Spin-1 Ising chain, with J₁, J₂ and D

An infinite chain has spins S = 0 or ±1. The energy is the sum over i of w = J₁Sᵢ₋₁Sᵢ + J₂Sᵢ₋₂Sᵢ + DSᵢ². Bound the least energy per site, E₀, over all sequences, for (J₁, J₂, D) = (5, 9, 1), (9, 1, −1) and (5, 5, 6).

A sequence is a walk v → v′ on 9 states, the last two symbols, and w(x) is the cost of appending x. For any function u, u(v′) − u(v) telescopes, so E₀ ≥ min [w + u(v′) − u(v)] over all steps. Any cycle's mean cost is an upper bound, and the best u reaches the minimum mean cycle.

For (5, 9, 1), no step is cheaper than appending − to ++, so E₀ ≥ −5 − 9 + 1 = −13. Howard's policy iteration chooses one step p from each state, at first the cheapest. It keeps the best cycle, reroutes the states that miss it, and solves u(v) = w − (cycle mean) + u(v′) along p. The next round takes the steps of least w + u(v′). The table gives each round's p, after rerouting, and its u.

v | w(+) | w(0) | w(−) | p₁ | u₁
++ | 15 | 0 | −13 | − | 0
+0 | 10 | 0 | −8 | − | 9
+− | 5 | 0 | −3 | − | 5
0+ | 6 | 0 | −4 | − | 9
00 | 1 | 0 | 1 | + | 18
0− | −4 | 0 | 6 | + | 9
−+ | −3 | 0 | 5 | + | 5
−0 | −8 | 0 | 10 | + | 9
−− | −13 | 0 | 15 | + | 0

Round 1: repeating (−−++) gives E₀ ≤ −8. Take u = u₁. Then no excess Δ = w + u(v′) − u(v) + 8 is negative:

v | u | Δ(+) | Δ(0) | Δ(−)
++ | 0 | 23 | 17 | 0
+0 | 9 | 18 | 17 | 0
+− | 5 | 13 | 12 | 0
0+ | 9 | 5 | 8 | 0
00 | 18 | 0 | 8 | 0
0− | 9 | 0 | 8 | 5
−+ | 5 | 0 | 12 | 13
−0 | 9 | 0 | 17 | 18
−− | 0 | 0 | 17 | 23

Δ vanishes along −− → −+ → ++ → +− → −−, which repeats (++−−), so E₀ = D − J₂ = −8. No other cycle ties. A cheapest fault, …(++−−) ++−0+−− (++−−)…, pays 12 on +− → −0. Now vary J₂ alone. As E₀ is concave, certificates at the crossings and limits (not shown) prove the whole table.

a ground state | E₀ | range
(+−) | J₂ − 4 | J₂ ≤ 9/4
(+0−) | (−3 − J₂)/3 | 9/4 ≤ J₂ ≤ 3
(++−−) | 1 − J₂ | J₂ ≥ 3

For (9, 1, −1), no step is cheaper than appending − to ++, so E₀ ≥ −9 − 1 − 1 = −11.

v | w(+) | w(0) | w(−) | p₁ | u₁
++ | 9 | 0 | −11 | − | −2
+0 | 0 | 0 | −2 | − | 6
+− | −9 | 0 | 7 | + | 0
0+ | 8 | 0 | −10 | − | −1
00 | −1 | 0 | −1 | + | 7
0− | −10 | 0 | 8 | + | −1
−+ | 7 | 0 | −9 | − | 0
−0 | −2 | 0 | 0 | + | 6
−− | −11 | 0 | 9 | + | −2

Round 1: repeating (+−) gives E₀ ≤ −9. Take u = u₁. Then no excess Δ = w + u(v′) − u(v) + 9 is negative:

v | u | Δ(+) | Δ(0) | Δ(−)
++ | −2 | 18 | 17 | 0
+0 | 6 | 2 | 10 | 0
+− | 0 | 0 | 15 | 14
0+ | −1 | 16 | 16 | 0
00 | 7 | 0 | 9 | 0
0− | −1 | 0 | 16 | 16
−+ | 0 | 14 | 15 | 0
−0 | 6 | 0 | 10 | 2
−− | −2 | 0 | 17 | 18

Δ vanishes along +− → −+ → +−, which repeats (+−), so E₀ = J₂ + D − J₁ = −9. No other cycle ties. A cheapest fault, …(+−) ++− (+−)…, pays 14 on −+ → ++. Now vary D alone.

a ground state | E₀ | range
(+−) | D − 8 | D ≤ 8
(0) | 0 | D ≥ 8

For (5, 5, 6), no step is cheaper than appending − to ++, so E₀ ≥ −5 − 5 + 6 = −4.

v | w(+) | w(0) | w(−) | p₁ | u₁
++ | 16 | 0 | −4 | − | −4
+0 | 11 | 0 | 1 | 0 | 0
+− | 6 | 0 | 6 | 0 | 0
0+ | 11 | 0 | 1 | 0 | 0
00 | 6 | 0 | 6 | 0 | 0
0− | 1 | 0 | 11 | 0 | 0
−+ | 6 | 0 | 6 | 0 | 0
−0 | 1 | 0 | 11 | 0 | 0
−− | −4 | 0 | 16 | + | −4

Round 1: repeating (0) gives E₀ ≤ 0. Take u = u₁. Then no excess Δ = w + u(v′) − u(v) is negative:

v | u | Δ(+) | Δ(0) | Δ(−)
++ | −4 | 16 | 4 | 0
+0 | 0 | 11 | 0 | 1
+− | 0 | 6 | 0 | 2
0+ | 0 | 7 | 0 | 1
00 | 0 | 6 | 0 | 6
0− | 0 | 1 | 0 | 7
−+ | 0 | 2 | 0 | 6
−0 | 0 | 1 | 0 | 11
−− | −4 | 0 | 4 | 16

Δ vanishes along 00 → 00, which repeats (0), so E₀ = 0. No other cycle ties. A cheapest fault, …(0) +00 (0)…, pays 6 on 00 → 0+. Now vary J₂ alone.

a ground state | E₀ | range
(+−) | 1 + J₂ | J₂ ≤ −1
(0) | 0 | −1 ≤ J₂ ≤ 6
(++−−) | 6 − J₂ | J₂ ≥ 6